Delsarte–Yudin bounds for 29 particles on the sphere S³ with the soft-core repulsion 1/(1 + (r/1.2)⁶)

N = 29 classical particles lie on the unit sphere in ℝ⁴, and r is the chord between two. The energy E sums 1/(1 + (r/1.2)⁶) over all 406 pairs, and E₀ is its minimum. Particles may coincide.

Bounds are rounded outwards (lower ones down, upper ones up). Gaps and the slack on the trial come from the printed bounds.

Write 1/(1 + (r/1.2)⁶) as f(t), with t = x·y = 1 − r²/2. The zonal polynomials of S³ are P₁ = t, P₂ = (4t² − 1)/3, P₃ = 2t³ − t, P₄ = (16t⁴ − 12t² + 1)/5, P₅ = (16t⁵ − 16t³ + 3t)/3, … By the addition theorem, each structure factor S_k = 1 + (2/29) Σ_pairs P_k(t) is a sum of squares. For h = Σ c_k P_k,
E = 420.5 c₀ − 14.5 h(1) + Σ_pairs (f − h) + 14.5 Σ_(k≥1) c_k S_k,
so E₀ ≥ 420.5 c₀ − 14.5 h(1) if h ≤ f and c₁, c₂, … ≥ 0. Numerically f = 0.390 + 0.595 P₁ + 0.256 P₂ − 0.0900 P₃ − 0.155 P₄ − 0.0568 P₅ + 0.0233 P₆ + … The negative P₃ term rules out h = f.

Linear programs find h, and interval arithmetic proves h ≤ f. The dual optimum (uncertified) gives a particle w partners at each contact point t, and its first negative S_k shows the least degree worth trying next.
degree | t (w) with w ≥ 0.01 | f(t) | lower bound | next S_k ≤ −0.002 (k ≤ 20) | seconds
1 | −0.036 (28) | 0.251 | 102.0 | S₂ = −8.3 | 0.06
2 | −1 (1.3), −0.178 (22.5), 1 (4.3) | 0.045, 0.186, 1 | 123.252 | – | 0.02

The best of 300 descents puts the particles on 5 sites, to within r = 0.02: 4 sites holding 6 and 1 site holding 5. Pairs of sites lie at t = −0.264 (×6), −0.228 (×4). Its S_k start 0.0074, 0.062, 11, 7.2, 1.9, 6.5. Its verified energy gives 123.252 ≤ E₀ ≤ 123.823. Random positions average 158.14, so the correlation energy (the amount that the upper bound saves) is 34.32. Relative to the correlation energy, the gap is 64% at degree 1 and 1.7% at 2.

A short certificate is exactly
h = 0.32757 + 0.4777 P₁ + 0.1947 P₂,
with h ≤ f proved on 14 subintervals. It has h(1) = 0.99997 against f(1) = 1, so E₀ ≥ 123.243. Its slack on the trial is 0.580. From unrounded values, the S_k supply 39.1% of that, including S₁ (8.9%) and S₂ (30.2%). The table shares out the rest, assigning the trial's pairs to the nearest local minimum of f − h.
t | P₁, P₂ | f | h | pairs | share of slack
−1 | −1, 1 | 0.04458 | 0.04457 | 0 | 0%
−0.178 | −0.178, −0.291 | 0.18589 | 0.18586 | 336 | 60.5%
1 | 1, 1 | 1.00000 | 0.99997 | 70 | 0.4%

The same h gives E₀ ≥ 0.163785N² − 0.499985N for every N.
N | lower | trial's sites × occupancy | upper
27 | 105.899 | 2×6 + 3×5 | 106.571
28 | 114.407 | 3×6 + 2×5 | 115.095
29 | 123.243 | 4×6 + 1×5 | 123.823
30 | 132.406 | 5×6 | 132.760
31 | 141.897 | 1×7 + 4×6 | 142.535

Must particles come close? If all pairs have r ≥ r₀, h ≤ f is only needed there, and degree 20 gives E ≥ 123.329 for r₀ = 0.05, E ≥ 123.561 for r₀ = 0.1 and E ≥ 124.769 for r₀ = 0.2. The last exceeds the upper bound, so every ground state has a pair with r < 0.2.